A one-dimensional cluster A₂B₂ with contact forces

The real line holds two bosons A of mass 9 and two bosons B of mass 1. H = Σpᵢ²/2mᵢ + Σgᵢⱼδ(xᵢ − xⱼ) over six pairs (ħ = 1), where g(AA) = −2, g(AB) = −2 and g(BB) = −1. Is A₂B₂ stable, and where is the bottom E of its spectrum?

Decimal bounds, including those on the margin of stability, are rounded outwards (lower ones down, upper ones up). Percentages come from the printed bounds.

A pair of reduced mass μ has the cusp exp(−κ|x|), with κ = −μg: κ(AA) = 2 × 9/2 = 9, κ(AB) = 2 × 9/10 = 9/5 and κ(BB) = 1 × 1/2 = 1/2. So A₂ is bound at −½ × 9 × 2 = −9, AB is bound at −½ × 9/5 × 2 = −9/5 and B₂ is bound at −½ × 1/2 × 1 = −1/4.

Hall–Post: the internal kinetic energy is the sum of the pairs' relative ones with weights (mᵢ + mⱼ)/20, and each weight divides that pair's energy. That gives E ≥ −9/(9/10) − 4 × (9/5)/(1/2) − (1/4)/(1/10) = −269/10 = −26.9000.

Barta: E is at least the least Hψ/ψ of any positive ψ. The product ψ of the six cusps cancels every δ, and decays in each gap at the rate a = Σκ of the pairs spanning it. With vᵢ = −∂ᵢ ln ψ/mᵢ, the four orderings up to reflection have
ordering | a | v | Hψ/ψ = −Σ½mv² | probability, rounded to sum to 1
AABB | 63/5, 36/5, 41/10 | −7/5, 3/5, 31/10, 41/10 | −441/50 − 81/50 − 961/200 − 1681/200 = −473/20 | 0.4026
ABAB | 63/5, 131/10, 41/10 | −7/5, −1/2, 1, 41/10 | −441/50 − 1/8 − 9/2 − 1681/200 = −437/20 | 0.2213
ABBA | 63/5, 131/10, 63/5 | −7/5, −1/2, 1/2, 7/5 | −441/50 − 1/8 − 1/8 − 441/50 = −1789/100 | 0.0360
BAAB | 41/10, 131/10, 41/10 | −41/10, −1, 1, 41/10 | −1681/200 − 9/2 − 9/2 − 1681/200 = −2581/100 | 0.3401
The least value, in BAAB, proves E ≥ −2581/100 = −25.8100. The probabilities go as 1/Πa, halved for ABBA and BAAB with no separate mirror image, and averaging with their unrounded values gives E ≤ −23.7787.

The v need not be a gradient. Squaring ∂ᵢ + mᵢvᵢ proves E ≥ −max Σ½mv² whenever the separation speeds of two neighbours, before and after their exchange, add up to at least −2g: 4 for AA, 4 for AB and 2 for BB. The optimum rounds to this, with v reversed and negated in mirror images.
ordering | v | Σ½mv²
AABB | −1.4, 0.6, 3.13, 4.13 | 23.8669
ABAB | −1.51, −0.36, 1.11, 3.99 | 23.82975
ABBA | −1.62, −0.5, 0.5, 1.62 | 23.8696
BAAB | −3.85, −1, 1, 3.85 | 23.8225
In AABB, for instance, AA has 2 × 2 = 4, AB has 2.53 + 1.47 = 4 with ABAB and BB has 2 × 1 = 2. Hence E ≥ −23.8696.

For an upper bound, let the rate in a gap depend freely on the two groups that it separates: a = 12.9 for A–AB₂, 4 for B–A₂B, 7.1 for A₂–B₂ and 13.3 for AB–AB.
ordering | probability | v | Σ½mv² | contacts Σga
AABB | 0.4036 | −43/30, 29/45, 3.1, 4 | 23.92 | −25.8 − 14.2 − 4 = −44
ABAB | 0.2155 | −43/30, −0.4, 31/30, 4 | 22.13 | −25.8 − 26.6 − 8 = −60.4
ABBA | 0.0334 | −43/30, −0.4, 0.4, 43/30 | 18.65 | −25.8 − 13.3 − 25.8 = −64.9
BAAB | 0.3475 | −4, −31/30, 31/30, 4 | 25.61 | −8 − 26.6 − 8 = −42.6
The unrounded entries give E ≤ −23.8006, and sums of 3, 8 and 24 such functions, with identical particles told apart and then symmetrized, give −23.8056, −23.8135 and −23.8150 (0.87 s).

Against E ≤ −23.8150, relative gaps are 13% for Hall–Post, 8.4% for Barta and 0.12% for the unrounded v, whose bound is −23.8431 (9 ms). Uncertified, the optimum's multipliers (and the trial state) give probability 0.399 (0.399) to AABB, 0.366 (0.355) to BAAB and 0.207 (0.213) to ABAB, the trial state's three likeliest orderings, while ⟨δ⟩ is 9.74 (9.78) for AA, 3.27 (3.25) for AB and 2.07 (2.05) for BB.

The same bound on the fragments gives thresholds of at least −15.4492 for B + A₂B, −37/4 for A₂ + B₂, at least −4.6999 for A + AB₂ and −18/5 for AB + AB. So A₂B₂ is stable, by at least 8.3658, or about 35% of |E|.